Is there a bond in the 4fδ state of an electron and the charges 1.2 and 1?

An electron in ℝ³ has H = −½Δ − 1.2/r_A − 1/r_B in atomic units, with A and B fixed R apart. In ξ = (r_A+r_B)/R and η = (r_B−r_A)/R, the level that becomes 4f in the united atom, 4fδ, has axial angular momentum m = 2, no node in ξ and one node in η. With its energy E(R), does W = E + 1.2/R have a well, or dip under its limit at infinite R?

Bounds are rounded outwards (lower ones down, upper ones up), with the well's depth rounded down and distances after "good to" up. The percentage comes from the printed numbers.

3dδ and 4fδ never cross, so at large R they end at −2/25 (n = 3 on A) and −1/18 (n = 3 on B), 4fδ with parabolic numbers n₁ = 0, n₂ = 0. There W ≈ −1/18 + 216/(5R³) (uncertified), which repels at long range through the n = 3 state's quadrupole.

With E = −2p²/R², 2r_Ar_B(H−E) is the sum of X = −∂(ξ²−1)∂ + 4/(ξ²−1) + p²(ξ²−1) − 2.2Rξ on ξ > 1 and Y = −∂(1−η²)∂ + 4/(1−η²) + p²(1−η²) − 0.2Rη on |η| < 1. X's lowest eigenvalue α and Y's second β grow with p and cancel at the level, so 4fδ lies above a trial energy exactly when α + β > 0 there. On Laguerre and Legendre series, X and Y are diagonal plus a sum of squares. Dropping the squares beyond a cut gives exact floors under α and β, and zeroing the coefficients beyond it gives ceilings.
An uncertified scan of the curve suggests three distances, and their energies the trial value W = −0.055192, where p² = 0.6R + 0.027596R²:
R = 26, p² ≈ 34.255: α ≥ −34.734 and β ≥ 34.740, so α + β ≥ 0.006.
R = 28, p² ≈ 38.435: α ≤ −37.307 and β ≤ 37.306, so α + β ≤ −0.001.
R = 30, p² ≈ 42.836: α ≥ −39.8621 and β ≥ 39.8633, so α + β ≥ 0.0012.
So W is under −0.055192 at 28 but above it at 26 and 30, and has a minimum between. Shorter cuts at N Laguerre and L Legendre terms show how many that takes:
N | L | W(26) ≥ | W(28) ≤ | W(30) ≥ | well? | time
2 | 3 | −0.1439407 | −0.0512557 | −0.1585782 | undecided | 9 ms
2 | 5 | −0.0627210 | −0.0548466 | −0.0713311 | undecided | 9 ms
2 | 7 | −0.0556636 | −0.0551336 | −0.0558680 | undecided | 9 ms
3 | 9 | −0.0551790 | −0.0551941 | −0.0551942 | undecided | 9 ms
4 | 11 | −0.0551771 | −0.0551943 | −0.0551897 | yes | 9 ms

Closer triples narrow it. W(28) is at least 2.9×10⁻⁸ under W(27.8) and 1.5×10⁻⁷ under W(28.2). So a minimum lies within 0.2 of 28, where W ≤ −0.05519439.

Here are more enclosures along 4fδ. The kinetic energy T, and W's slope, which the virial theorem gives as −(W+T)/R from unrounded values, are uncertified.
R | E | W + 1/18 | T | slope
17 | [−0.12154, −0.12153] | [0.00460, 0.00462] | 0.0770 | −0.0015
22 | [−0.109283, −0.109282] | [0.000818, 0.000820] | 0.0604 | −0.00026
28 | [−0.0980516, −0.0980515] | [0.0003610, 0.0003612] | 0.0552 | 3.5×10⁻⁷
31.1 | [−0.0937734, −0.0937733] | [0.0003673, 0.0003675] | 0.0552 | 1.2×10⁻⁷
35 | [−0.0894923, −0.0894922] | [0.0003489, 0.0003491] | 0.0555 | −8.8×10⁻⁶
45 | [−0.081986, −0.081985] | [0.000236, 0.000238] | 0.0558 | −1.0×10⁻⁵
70 | [−0.072614, −0.072613] | [0.000084, 0.000086] | 0.0557 | −3.1×10⁻⁶

To cover the gaps between these points, note that the product RE falls as R grows, with slope −T. So a floor under E at R keeps W ≥ −0.0552 inwards as far as (RE + 1.2)/(−0.0552):
E(31.1) ≥ −0.093774 gives RW ≥ −1.7163714, good to 31.0937.
E(31.0937) ≥ −0.093782 gives RW ≥ −1.7160293734, good to 31.0875.
E(31.0875) ≥ −0.093789 gives RW ≥ −1.7156655375, good to 31.0809.
E(31.0809) ≥ −0.093798 gives RW ≥ −1.7153262582, good to 31.0748.
E(31.0748) ≥ −0.093805 gives RW ≥ −1.714971614, good to 31.0684.
E(31.0684) ≥ −0.093813 gives RW ≥ −1.7146198092, good to 31.062.
E(31.062) ≥ −0.093821 gives RW ≥ −1.714267902, good to 31.0556.
E(31.0556) ≥ −0.093829 gives RW ≥ −1.7139158924, good to 31.0493.
E(31.0493) ≥ −0.093837 gives RW ≥ −1.7135731641, good to 31.043.
E(31.043) ≥ −0.093845 gives RW ≥ −1.713230335, good to 31.0368.
In all, 1330 steps reach 0, the shortest 0.0027 long at R = 28.0.

So the least W for R ≤ 31.1 is in [−0.0552, −0.05519439], a gap of 90% of the depth 6.23×10⁻⁶ that comes next. Leaving the well outwards costs at least 6.23×10⁻⁶ hartree, as W(31.1) ≥ −0.05518816. Its bottom is at least 0.00035 above −1/18, so this well is only metastable.